Entropy of the five-colouring problem on a three-dimensional net with coordination 4

The infinite net has sites A, B, C and D in each cell (x,y,z). The bonds are A–B, A–B(0,−1,0), A–C, A–C(0,0,−1), B–D, B–D(0,0,−1), C–D(1,−1,0), C–D(1,0,−1) and their translates, where a bare letter means cell 0. Each site has one of the colours a, b, c, d, e, and δᵢⱼ is 1 for equal colours and 0 otherwise. The Boltzmann weight has a factor (1 − δᵢⱼ) for each bond. Z sums these weights on a box of N sites with free boundaries. Bound p = lim (ln Z)/N, the entropy per site.

Bounds are rounded outwards (lower ones down, upper ones up), and the gaps between them come from the printed numbers.

Give the states a, b, c, d, e independent probabilities (0, 0, 0, 1/2, 1/2) on A and D; (1/3, 1/3, 1/3, 0, 0) on B and C, which breaks no exclusion. No state has an entropy above p, so p ≥ 0.8958.

Order the sites by z, then y, then x, then letter, and write the weight as a product of one factor W per site, which depends on that site and on a few earlier ones, its shield. Summing over the last site turns its W into a number R(shield), and so on backwards, so each site multiplies Z by between min R and max R. Moving a positive factor from some sites in one W to their translates in another leaves p unchanged, and can make R more even. Each site is numbered 0, and its shield 1, 2, … is the first k of its list, but always includes those before the semicolon, with which it interacts.
A: B(0,−1,0), C(0,0,−1); D(0,0,−1), D(1,−1,0), D(1,0,−1), C(0,1,−1), D(0,1,−1), D(1,1,−1)
B: A, D(0,0,−1); C(0,1,−1), D(0,1,−1), D(1,1,−1), C(−1,0,0), C(0,2,−1), B(−1,0,0)
C: A, D(1,−1,0), D(1,0,−1); D(0,−1,0), B, C(0,−1,0), D(1,1,−1), D(0,1,−1)
D: B; D(0,1,−1), C, C(−1,0,0), B(−1,0,0), C(−1,1,−1), D(−1,0,0), D(0,−1,0)
Shield states are listed up to permuting the colours. States that break an exclusion within the shield cannot occur, and are left out.

With nothing moved, only the sites that interact with site 0 matter.
A: W = (1 − δ₀₁)(1 − δ₀₂), so R(aa) = 4, R(ab) = 3.
B: W = (1 − δ₀₁)(1 − δ₀₂), so R(aa) = 4, R(ab) = 3.
C: W = (1 − δ₀₁)(1 − δ₀₂)(1 − δ₀₃), so R(aaa) = 4, R(aab) = R(aba) = R(abb) = 3, R(abc) = 2.
D: W = (1 − δ₀₁), and R = 4 always.
Hence 3 × 3 × 2 × 4 ≤ e^(4p) ≤ 4 × 4 × 4 × 4, and 1.069 ≤ p ≤ 1.387.

At k = 2, move factors from 2,3 of C to 0,2 of D.
A: W = (1 − δ₀₁)(1 − δ₀₂), so R(aa) = 4, R(ab) = 3.
B: W = (1 − δ₀₁)(1 − δ₀₂), so R(aa) = 4, R(ab) = 3.
C: W = (1 − δ₀₁)(1 − δ₀₂)(1 − δ₀₃) · (3/4)^δ₂₃, so R(aaa) = R(aab) = R(aba) = 4×3/4 = 3, R(abb) = 3×3/4 = 9/4, R(abc) = 2.
D: W = (1 − δ₀₁) · (4/3)^δ₀₂, so R(aa) = 4, R(ab) = 4/3 + 3 = 13/3.
Hence 3 × 3 × 2 × 4 ≤ e^(4p) ≤ 4 × 4 × 3 × 13/3, and 1.069 ≤ p ≤ 1.335.

At k = 3, move factors from 1,2 of A to 0,3 of B; 1,2 of B to 0,3 of A and 2,3 of C to 0,2 of D.
A: W = (1 − δ₀₁)(1 − δ₀₂) · (3/4)^(−δ₀₃ + δ₁₂), so R(aaa) = R(aba) = R(abb) = 4×3/4 = 3, R(aab) = 1 + 3×3/4 = 13/4, R(abc) = 4/3 + 2 = 10/3.
B: W = (1 − δ₀₁)(1 − δ₀₂) · (4/3)^(δ₀₃ − δ₁₂), so R(aaa) = R(aba) = R(abb) = 4×3/4 = 3, R(aab) = 1 + 3×3/4 = 13/4, R(abc) = 4/3 + 2 = 10/3.
C: W = (1 − δ₀₁)(1 − δ₀₂)(1 − δ₀₃) · (3/4)^δ₂₃, so R(aaa) = R(aab) = R(aba) = 4×3/4 = 3, R(abb) = 3×3/4 = 9/4, R(abc) = 2.
D: W = (1 − δ₀₁) · (4/3)^δ₀₂, so R(aaa) = R(aab) = 4, R(aba) = R(abb) = R(abc) = 4/3 + 3 = 13/3.
Hence 3 × 3 × 2 × 4 ≤ e^(4p) ≤ 10/3 × 10/3 × 3 × 13/3, and 1.069 ≤ p ≤ 1.244.

Next, arbitrary moved factors are optimized for each side separately, the lower one by a local search. The upper bound is then the Markov entropy decomposition, which replaces the entropy per site by that of a site given its shield. Gaps are relative to Δ ≈ 1.17, the midpoint of the best bounds.
k | shield states | p ≥ | p ≤ | gap/Δ | time
1 | 10 | 1.069 | 1.387 | 27% | 0.2 s
2 | 11 | 1.071 | 1.335 | 23% | 0.3 s
3 | 20 | 1.075 | 1.239 | 14% | 0.3 s
4 | 60 | 1.104 | 1.239 | 12% | 0.5 s
5 | 193 | 1.121 | 1.198 | 6.6% | 1 s
6 | 652 | 1.143 | 1.192 | 4.2% | 3 s
7 | 2,462 | 1.144 | 1.189 | 3.8% | 0.9 s
8 | 10,654 | 1.147 | 1.184 | 3.2% | 7 s

The Bethe approximation, 1.1632, is not excluded by the bounds. At k = 5, the upper bound is 1.387 with nothing moved, no better with one-site factors, 1.212 with pairs and 1.198 with triples, as with all factors.